Weighted cluster bounds for the attractive Hubbard model on a two-dimensional net with four-rings, hexagons and four sites per cell at n = 3/4

Spin-½ electrons move on an infinite two-dimensional lattice with sites A, B, C and D in each cell. Each cell's bonds, with the far end's cell offset in brackets, are of five types:
  α: A–B, C–B(0,1)
  β: A–C
  γ: A–D, C–D(0,1)
  δ: B–D(1,0)
  ζ: B–B(0,1)
Coordination numbers are 3 for A, C and D, and 5 for B.

  H = −Σ_bonds t T_ij + Σ_sites U d_i,

with T_ij = Σ_σ (c†_iσ c_jσ + h.c.), n_i = n_i↑ + n_i↓ and d_i = n_i↑ n_i↓. Here t = 1 and U = −6. There are n = 3/4 electrons per site, or 3 per cell, and e is the ground-state energy per site. How well do clusters of 2 to 7 sites, and stars, bound e from below?

Bounds are rounded outwards (lower ones down, upper ones up), and levels are rounded down unless marked “about”. Unless stated otherwise, gaps and percentages come from the printed numbers.

Single bonds. Sharing each site's terms equally among its bonds writes H − μ Σ n_i, with μ = −4.8, as a sum of two-site operators h.
  α, 2 per cell (1 = A, 2 = B): h = −T_12 − 2 d_1 − 1.2 d_2 + 1.6 n_1 + 0.96 n_2. With N = 0 to 4 electrons the lowest levels are 0, 1.28 − 0.04√689 ≥ 0.2300, −0.4228, 2.24 − 0.04√629 ≥ 1.2368 and 1.92.
  β, 1 per cell (1 = A, 2 = C): h = −T_12 − 2(d_1 + d_2) + 1.6(n_1 + n_2). The levels are 0, 0.6, 2.2 − √5 ≥ −0.0361, 1.8 and 2.4.
  γ, 2 per cell (1 = A, 2 = D): the same h as β.
  δ, 1 per cell (1 = B, 2 = D): h = −T_12 − 1.2 d_1 − 2 d_2 + 0.96 n_1 + 1.6 n_2. The levels are 0, 1.28 − 0.04√689 ≥ 0.2300, −0.4228, 2.24 − 0.04√629 ≥ 1.2368 and 1.92.
  ζ, 1 per cell (1 = B, 2 = B): h = −T_12 − 1.2(d_1 + d_2) + 0.96(n_1 + n_2). The levels are 0, −0.04, 1.32 − 0.2√109 ≥ −0.7681, 0.68 and 1.44.
A cell has ⟨Σ n_i⟩ = 3, so e ≥ [2 × (−0.4228) − 0.0361 + 2 × (−0.0361) − 0.4228 − 0.7681 − 4.8 × 3]/4 = −4.1362.

Stars. Give each site its own terms, with μ = −3.2, and half of each of its bonds. Its neighbours then enter through a single orbital 2, with hopping ½√(Σt²).
  A and C: Σt² = 3 × 1², so h = −√0.75 T_12 − 6 d_1 + 3.2 n_1, with lowest levels 0, 1.6 − 0.1√331 ≥ −0.2194, −0.6312, 1.8 − 0.1√271 ≥ 0.1537 and 0.4 for N = 0 to 4.
  B: Σt² = 5 × 1², so h = −√1.25 T_12 − 6 d_1 + 3.2 n_1, with lowest levels 0, 1.6 − 0.1√381 ≥ −0.3520, −1.0182, 1.8 − 0.1√321 ≥ 0.0083 and 0.4 for N = 0 to 4.
  D: Σt² = 3 × 1², so h = −√0.75 T_12 − 6 d_1 + 3.2 n_1, with lowest levels 0, 1.6 − 0.1√331 ≥ −0.2194, −0.6312, 1.8 − 0.1√271 ≥ 0.1537 and 0.4 for N = 0 to 4.
So e ≥ [2 × (−0.6312) − 1.0182 − 0.6312 − 3.2 × 3]/4 ≥ −3.1280.

Upper bounds come from trial states. Uncorrelated sites, filled at random so as to minimize just the on-site terms, have energy −2.25. A BCS state (on-site pair amplitudes up to 0.41) gives e ≤ −2.7521. Separate strips holding 13/14 of the bonds, in matrix-product states of bond dimension 120, give e ≤ −2.7558. A gap is the distance from a lower bound to −2.7558, relative to the energy −2.25 + 2.7558 = 0.5058 gained over the uncorrelated sites.

Anderson's clusters. Averaging a ground state over the lattice's symmetries keeps its energy and gives equivalent terms equal means. The equivalent sites are A ~ C. So if a cluster operator h has the same total coefficient, for each type of term, as one cell of H − μ Σ n_i, then 4e − 3μ = ⟨h⟩, which is at least the lowest level λ of h over all sectors of particle number and Sᶻ. Each bound has its own best μ, and a cluster's means refer to a mixture of the lowest states of h with the right density. Several clusters (I, II, …) may share h, and then their λ add. In equal sharing, each of them counts once for every symmetric copy that it has per cell. The table gives the lower bound on e when each total is shared equally, and when the shares are optimized. Sites are named by position, so B10 is site B of cell (1,0).
row | sites | shape | bonds | largest sector | equal weights | optimized | gap | seconds
(a) | A00 B00 C00; B01 C10 D11; A00 B00 B01 | path; path; path | 1α 1β; 1γ 1δ; 1α 1ζ | 9 | −3.7865 | −3.6045 | 168% | 0.2
(b) | A00 C00 D00; A00 B00 D10; A00 B00 B01 | path; path; path | 1β 1γ; 1α 1δ; 1α 1ζ | 9 | −3.8516 | −3.6312 | 173% | 0.2
(c) | A00 B00 C00 B01; B01 C10 A11 D11 | 4-ring; star | 2α 1β 1ζ; 2γ 1δ | 36 | −3.2944 | −3.2455 | 97% | 0.1
(d) | A00 B00 C00 D00; B00 B01 A10 D10 | star; path | 1α 1β 1γ; 1γ 1δ 1ζ | 36 | −3.7035 | −3.3645 | 120% | 0.2
(e) | A00 B00 C00 D00 B01; B01 C10 A11 B11 D11 | 4-ring, one dangling site; 4-ring, one dangling site | 2α 1β 1γ 1ζ; 2α 2γ 1δ | 100 | −3.4153 | −3.1731 | 83% | 0.5
(f) | A00 B00 C00 D00 B01 D10 | 4-ring, two dangling sites | 2α 1β 1γ 1δ 1ζ | 400 | −3.3780 | −3.1703 | 82% | 0.4
(g) | B01 A10 B10 C10 B11 D11 | 4-ring, two dangling sites | 2α 1β 1γ 1δ 1ζ | 400 | −3.3116 | −3.1910 | 86% | 0.4
(h) | A00 B00 C00 A01 B01 D01 D11 | two 4-rings, one dangling site | 3α 1β 2γ 1δ 1ζ | 1225 | −3.1718 | −3.0680 | 62% | 1
(i) | B01 A10 B10 C10 A11 B11 D11 | two 4-rings, one dangling site | 3α 1β 2γ 1δ 1ζ | 1225 | −3.1465 | −3.0945 | 67% | 2
With equal weights (e), (f) and (g) each lose to some smaller cluster.

Number the sites as listed, from 1. Row (a) has bonds α 12, β 13 in I, γ 23, δ 13 in II and α 12, ζ 23 in III. Its optimized weights, at μ = −3.57, round to
  h on I = −0.86 T_12 − T_13 − 5.18 d_1 − 1.33 d_3 − 0.26 d_2 + 3.09 n_1 + 0.74 n_3 + 0.16 n_2.
  h on II = −2 T_23 − T_13 − 3.97 d_2 + 0.24 d_1 − 6 d_3 + 2.47 n_2 − 0.24 n_1 + 3.57 n_3.
  h on III = −1.14 T_12 − T_23 − 1.52 d_1 − 5.54 d_2 − 0.44 d_3 + 0.84 n_1 + 3.39 n_2 + 0.26 n_3.
With 0, 1, 2, … electrons the lowest levels are about 0.00, −0.18, −0.916, −0.75, −0.914, 0.81, 1.21 on I; 0.00, −0.59, −1.734, −1.734, −1.730, 1.14, 1.87 on II; 0.00, −0.18, −1.059, −0.83, −1.067, 1.00, 1.48 on III. The proved minima give e ≥ [−0.9158 − 1.7341 − 1.0671 − 3.57 × 3]/4 ≥ −3.6068. A separate certificate, not shown, has less rounded coefficients, and its own minima over all particle numbers give −3.6045.

Row (e) has bonds α 12 35, β 13, γ 14, ζ 25 in I and α 24 34, γ 25 35, δ 15 in II. Its optimized weights, at μ = −3.25, round to
  h on I = −1.11 T_12 − 0.68 T_35 − T_13 − 0.5 T_14 − T_25 − 7.43 d_1 − 2.07 d_3 − 2.62 d_2 − 2.55 d_5 + 0.2 d_4 + 4.04 n_1 + 1.14 n_3 + 1.38 n_2 + 1.34 n_5 − 0.03 n_4.
  h on II = −0.21(T_24 + T_34)/2 − 1.5(T_25 + T_35)/2 − T_15 − 2.5(d_2 + d_3)/2 − 0.87 d_1 + 0.04 d_4 − 6.2 d_5 + 1.32(n_2 + n_3)/2 + 0.5 n_1 + 0.03 n_4 + 3.28 n_5.
The levels are about 0.00, −0.28, −1.65, −1.738, −1.741, −1.737, −1.65, −1.14, −0.93, 0.79, 1.27 on I; 0.00, −0.12, −1.203, −1.199, −1.202, −1.14, −1.156, −1.08, −0.99, 0.48, 0.73 on II. The proved minima give e ≥ [−1.7415 − 1.2031 − 3.25 × 3]/4 ≥ −3.1737. A separate certificate with less rounded coefficients gives −3.1731.

Row (f) has bonds α 12 35, β 13, γ 14, δ 26, ζ 25. Its optimized weights, at μ = −3.6, round to
  h = −1.77 T_12 − 0.23 T_35 − T_13 − 2 T_14 − T_26 − T_25 − 11.8 d_1 − 0.2 d_3 − 5.78 d_2 − 0.22 d_5 − 3.8 d_4 − 2.2 d_6 + 7.02 n_1 + 0.18 n_3 + 3.37 n_2 + 0.23 n_5 + 2.42 n_4 + 1.18 n_6.
The levels are about 0.00, −0.43, −1.57, −1.51, −1.881, −1.74, −1.882, −1.61, −1.52, −0.16, 0.31, 3.91, 4.80. The proved minimum gives e ≥ [−1.8824 − 3.6 × 3]/4 = −3.1706. A separate certificate with less rounded coefficients gives −3.1703.

Row (h) has bonds α 12 35 45, β 13, γ 36 46, δ 57, ζ 25. In its certificate, at μ = −3.45, h is the sum over rows of the coefficient times the average of the operators.
operators | equal share | mean at equal shares (uncertified) | optimized coefficient, rounded
T_ij on α bonds, total −2:
  T_12 | 1/3 | 0.52 | −0.19
  T_35 | 1/3 | 0.29 | −1.25
  T_45 | 1/3 | 0.41 | −0.56
T_ij on γ bonds, total −2:
  T_36 | 1/2 | 0.97 | −1.39
  T_46 | 1/2 | 1.09 | −0.61
d_i on A and C, total −12:
  d_1 | 1/3 | 0.35 | −0.85
  d_3 | 1/3 | 0.22 | −10.23
  d_4 | 1/3 | 0.17 | −0.92
d_i on B, total −6:
  d_2 | 1/2 | 0.16 | −0.08
  d_5 | 1/2 | 0.44 | −5.92
d_i on D, total −6:
  d_6 | 1/2 | 0.49 | −4.05
  d_7 | 1/2 | 0.16 | −1.95
n_i on A and C, total 6.9:
  n_1 | 1/3 | 0.84 | 0.64
  n_3 | 1/3 | 0.64 | 5.66
  n_4 | 1/3 | 0.50 | 0.6
n_i on B, total 3.45:
  n_2 | 1/2 | 0.49 | 0.14
  n_5 | 1/2 | 1.16 | 3.31
n_i on D, total 3.45:
  n_6 | 1/2 | 1.20 | 2.42
  n_7 | 1/2 | 0.49 | 1.03
The terms that leave no choice add −T_13 − T_57 − T_25.
The levels are about 0.00, −0.41, −1.58, −1.42, −1.920, −1.76, −1.923, −1.69, −1.80, −1.11, −1.00, 0.31, 0.71, 2.84, 3.60. The proved minimum gives e ≥ [−1.9228 − 3.45 × 3]/4 = −3.0682. A separate certificate with less rounded coefficients gives −3.0680. Equal weights let ⟨n_6⟩ exceed ⟨n_7⟩ by 0.71, and the optimum brings both to about 0.81.

Reweighting (h) gains 0.1038, or 25% of its gap at equal weights. By the unrounded bounds of separate runs, reweighting only n_i gives 22% of that gain, only d_i gives 18% and only T_ij gives 4%. Reweighting all but n_i gives 25%, all but d_i gives 33% and all but T_ij gives 44%.

The gap 0.3122 of (h) splits among the terms of H by the difference of their uncertified means:
term | coefficient per site | mean in the bound | in the best trial state | part of the gap
T_ij on α bonds | −0.5 | 0.4266 | 0.5509 | −0.062
T_ij on β bonds | −0.25 | 0.7480 | 0.5033 | 0.061
T_ij on γ bonds | −0.5 | 0.8654 | 0.6212 | 0.122
T_ij on δ bonds | −0.25 | 1.0443 | 0.3126 | 0.183
T_ij on ζ bonds | −0.25 | 1.1762 | 0.3759 | 0.200
d_i on A and C | −3 | 0.2560 | 0.3070 | −0.153
d_i on B | −1.5 | 0.2941 | 0.3074 | −0.020
d_i on D | −1.5 | 0.3138 | 0.3265 | −0.019

Result: −3.0680 ≤ e ≤ −2.7558, a gap of 62%. The lower bound comes from the separate certificate for row (h).